Anderson's cluster bound for the five-state quantum Potts model on the infinite square lattice

Each site is bonded to its four nearest neighbours. Each site has one of five colours. A bond with equal colours has energy J, and each change of one site's colour has amplitude −h. Enclose the ground-state energy per site, e₀, for
  (a) J = −5; h = 6
  (b) J = −5; h = 2
  (c) J = −5; h = 1

Bounds are rounded outwards (lower ones down, upper ones up). Percentages come from the rounded numbers as printed.

(a) The lattice contains a square, with bonds 1–2, 1–4, 2–3, 3–4. Let K be the same model on this cluster, with J = −5; h = 3. Its couplings total ΣJ = −20, Σh = 12, which is what H has for 2 sites, counting half of each bond at a site. The lattice's symmetries reach every site and every bond, so all copies of K add up to a multiple of H. Hence e₀ is at least K's lowest level divided by that number of sites.

No off-diagonal element is positive, so by Perron–Frobenius some ground state is nonnegative and has every symmetry. Up to the site permutations (1 2 3 4) and (1 3), and renaming the colours, the amplitudes (with their weights) are ψ₁ on AAAA (5), ψ₂ on AAAB (80), ψ₃ on AABB (40), ψ₄ on AABC (240), ψ₅ on ABAB (20), ψ₆ on ABAC (120), ψ₇ on ABCD (120). The weight w counts the configurations that share an amplitude. K is symmetric for the squared norm Σ wψ², and ⟨K⟩ = Σ wψ(Kψ)/Σ wψ². On the amplitudes, K acts as
  (Kψ)₁ = −20ψ₁ − 48ψ₂
  (Kψ)₂ = −3ψ₁ − 19ψ₂ − 6ψ₃ − 18ψ₄ − 3ψ₅ − 9ψ₆
  (Kψ)₃ = −12ψ₂ − 10ψ₃ − 36ψ₄
  (Kψ)₄ = −6ψ₂ − 6ψ₃ − 23ψ₄ − 6ψ₆ − 12ψ₇
  (Kψ)₅ = −12ψ₂ − 36ψ₆
  (Kψ)₆ = −6ψ₂ − 12ψ₄ − 6ψ₅ − 12ψ₆ − 12ψ₇
  (Kψ)₇ = −24ψ₄ − 12ψ₆ − 12ψ₇
For any positive ψ, the lowest level is a weighted average of the entry-by-entry ratios Kψ/ψ, as the overlap of ψ with that nonnegative ground state shows. So the least ratio is a lower bound (Barta). ψ = (85, 58, 57, 48, 42, 41, 41) gives Kψ = (−4484, −3058, −2994, −2532, −2172, −2160, −2136), so e₀ ≥ (−4484/85)/2 = −2242/85 ≥ −26.3765.

For an upper bound, give every site the unnormalized amplitudes (1, 1, 1, 1, 1). Two colours agree with probability 1/5, and the operator that sums all changes of a site's colour has the mean 4. With 2 bonds per site, e₀ ≤ −10·(1/5) − 6·4 = −26.

Hence −26.3765 ≤ e₀ ≤ −26, a gap of 1.6% of the trial energy's depth below the spectrum's mean (at −2).

(b) The lattice contains a square, with bonds 1–2, 1–4, 2–3, 3–4. Let K be the same model on this cluster, with J = −5; h = 1. Its couplings total ΣJ = −20, Σh = 4, which is what H has for 2 sites.

Now
  (Kψ)₁ = −20ψ₁ − 16ψ₂
  (Kψ)₂ = −ψ₁ − 13ψ₂ − 2ψ₃ − 6ψ₄ − ψ₅ − 3ψ₆
  (Kψ)₃ = −4ψ₂ − 10ψ₃ − 12ψ₄
  (Kψ)₄ = −2ψ₂ − 2ψ₃ − 11ψ₄ − 2ψ₆ − 4ψ₇
  (Kψ)₅ = −4ψ₂ − 12ψ₆
  (Kψ)₆ = −2ψ₂ − 4ψ₄ − 2ψ₅ − 4ψ₆ − 4ψ₇
  (Kψ)₇ = −8ψ₄ − 4ψ₆ − 4ψ₇
ψ = (86, 17, 12, 7, 6, 5, 4) gives Kψ = (−1992, −394, −272, −161, −128, −110, −92), so e₀ ≥ (−394/17)/2 = −197/17 ≥ −11.5883.

For an upper bound, give every site the unnormalized amplitudes (7, 1, 1, 1, 1). Two colours agree with probability 2405/2809, and the operator that sums all changes of a site's colour has the mean 68/53. With 2 bonds per site, e₀ ≤ −10·(2405/2809) − 2·(68/53) ≤ −11.1278.

Hence −11.5883 ≤ e₀ ≤ −11.1278, a gap of 5.0% of the trial energy's depth below the spectrum's mean (at −2).

(c) The lattice contains a square, with bonds 1–2, 1–4, 2–3, 3–4. Let K be the same model on this cluster, with J = −10; h = 1. Its couplings total ΣJ = −40, Σh = 4, which is what H has for 4 sites.

Now
  (Kψ)₁ = −40ψ₁ − 16ψ₂
  (Kψ)₂ = −ψ₁ − 23ψ₂ − 2ψ₃ − 6ψ₄ − ψ₅ − 3ψ₆
  (Kψ)₃ = −4ψ₂ − 20ψ₃ − 12ψ₄
  (Kψ)₄ = −2ψ₂ − 2ψ₃ − 16ψ₄ − 2ψ₆ − 4ψ₇
  (Kψ)₅ = −4ψ₂ − 12ψ₆
  (Kψ)₆ = −2ψ₂ − 4ψ₄ − 2ψ₅ − 4ψ₆ − 4ψ₇
  (Kψ)₇ = −8ψ₄ − 4ψ₆ − 4ψ₇
ψ = (94, 6, 2, 1, 1, 1, 1) gives Kψ = (−3856, −246, −76, −38, −36, −26, −16), so e₀ ≥ (−1928/47)/4 = −482/47 ≥ −10.2554.

For an upper bound, give every site the unnormalized amplitudes (9, 1, 1, 1, 1). Two colours agree with probability 1313/1445, and the operator that sums all changes of a site's colour has the mean 84/85. With 2 bonds per site, e₀ ≤ −10·(1313/1445) − 84/85 ≤ −10.0747.

Hence −10.2554 ≤ e₀ ≤ −10.0747, a gap of 2.2% of the trial energy's depth below the spectrum's mean (at −2).